8 repelling beads joined by 12 springs

Classical beads a to h move in a plane. Each of the springs ab, af, ag, bc, bf, bh, cd, de, dg, dh, ef, eg has the energy r²/2, and each of the 28 pairs of beads adds −ln r, r being their distance. Springs can cross. Enclose the lowest energy E₀.

Bounds are rounded outwards (lower ones down, upper ones up), the best c down, and energies in other dimensions up. Unless stated otherwise, gaps come from the printed bounds, and shares of the gap are rounded so that they add up.

For any w > 0, −ln r ≥ m(w) − wr²/2 with m = (1 + ln w)/2, and equality at w = 1/r². Giving each pair a weight w leaves Σ m(w) plus a quadratic form in the positions, with the matrix Ω = L − L(w), where L is the springs' graph Laplacian and L(w) that of the weights. So Ω ⪰ 0 proves E₀ ≥ Σ m(w).

Equal weights. The degrees are 3, 4, 2, 4, 3, 3, 3, 2, and det(λ − L) = λ(λ − 2)²(λ − 3)(λ − 5)²(λ² − 7λ + 8). Its lowest nonzero root, 1.4384, must cover the eigenvalue 8w of L(w), so w = 0.1798 and E₀ ≥ −10.03.

Paths. There are 12, 16 pairs at graph distances D = 1, 2. Try w = c/D². By Cauchy–Schwarz a pair's r² is at most D times the sum of r² along a shortest path, so it loads each spring there by c/D, shared equally among such paths. The loads, divided by c, are
ab ag bc bf bh cd de dg dh ef: 1 + 3/2 = 2.5
af eg: 1 + 1/2 = 1.5
Loads up to 1 keep Ω ⪰ 0, so c ≈ 0.4000. The unrounded c gives m ≈ 0.0419, −0.6513 and E₀ ≥ −9.92. Testing Ω directly allows c = 0.4672, for −7.75.

Free weights. E is convex in the Gram matrix of the beads, so its minimum in 7 dimensions is easy to find, and its unrounded distances give the best w, here rounded down.
pairs | D | r | w | m | r in 2D
ab bf de dg | 1 | 1.594 | 0.393 | 0.03303 | 1.27–1.96
af eg | 1 | 1.102 | 0.823 | 0.40260 | 0.83–0.89
ag ef | 1 | 1.610 | 0.385 | 0.02274 | 1.62–1.67
bc bh cd dh | 1 | 1.599 | 0.391 | 0.03048 | 1.20–1.96
ac ah ce cf cg eh fh gh | 2 | 2.834 | 0.124 | −0.54374 | 2.41–3.45
ad be bg df | 2 | 2.326 | 0.184 | −0.34641 | 1.79–2.61
ae fg | 2 | 1.951 | 0.262 | −0.16971 | 1.33–2.27
bd | 2 | 1.781 | 0.315 | −0.07759 | 1.72
ch | 2 | 1.667 | 0.359 | −0.01222 | 1.29
Ω has the diagonal 0.705, 1.749, 0.363, 1.749, 0.705, 0.705, 0.705, 0.363, and exact elimination finds only the positive pivots 0.705, 1.23, 0.136, 0.04, 0.01, 0.004, 0.003. So E₀ ≥ −5.07. Weights of 14 digits (<0.01 s) give −5.03, and with the best of 150 descents in 2D,
−5.03 ≤ E₀ ≤ −4.11.

Relative to the spring energy, which the virial theorem fixes at 14, the gap is 42% with equal weights, 42% with paths, 26% with the best c and 6.6% with free weights. The relaxed optimum spans 4 dimensions (numerically), with Σx² = 9.15, 4.18, 1.39, 1.21 along its principal axes. The trial has Σx² = 11.3, 5.33. Of the gap, from unrounded values, 1.9% is the quadratic form Ω, and the tangents lose 98.1%, led by the rows of bc (22.2%), ab (17.0%) and ac (16.7%). The best energies found in 1D (0.27) and in 3D (−4.99) obey the same bound.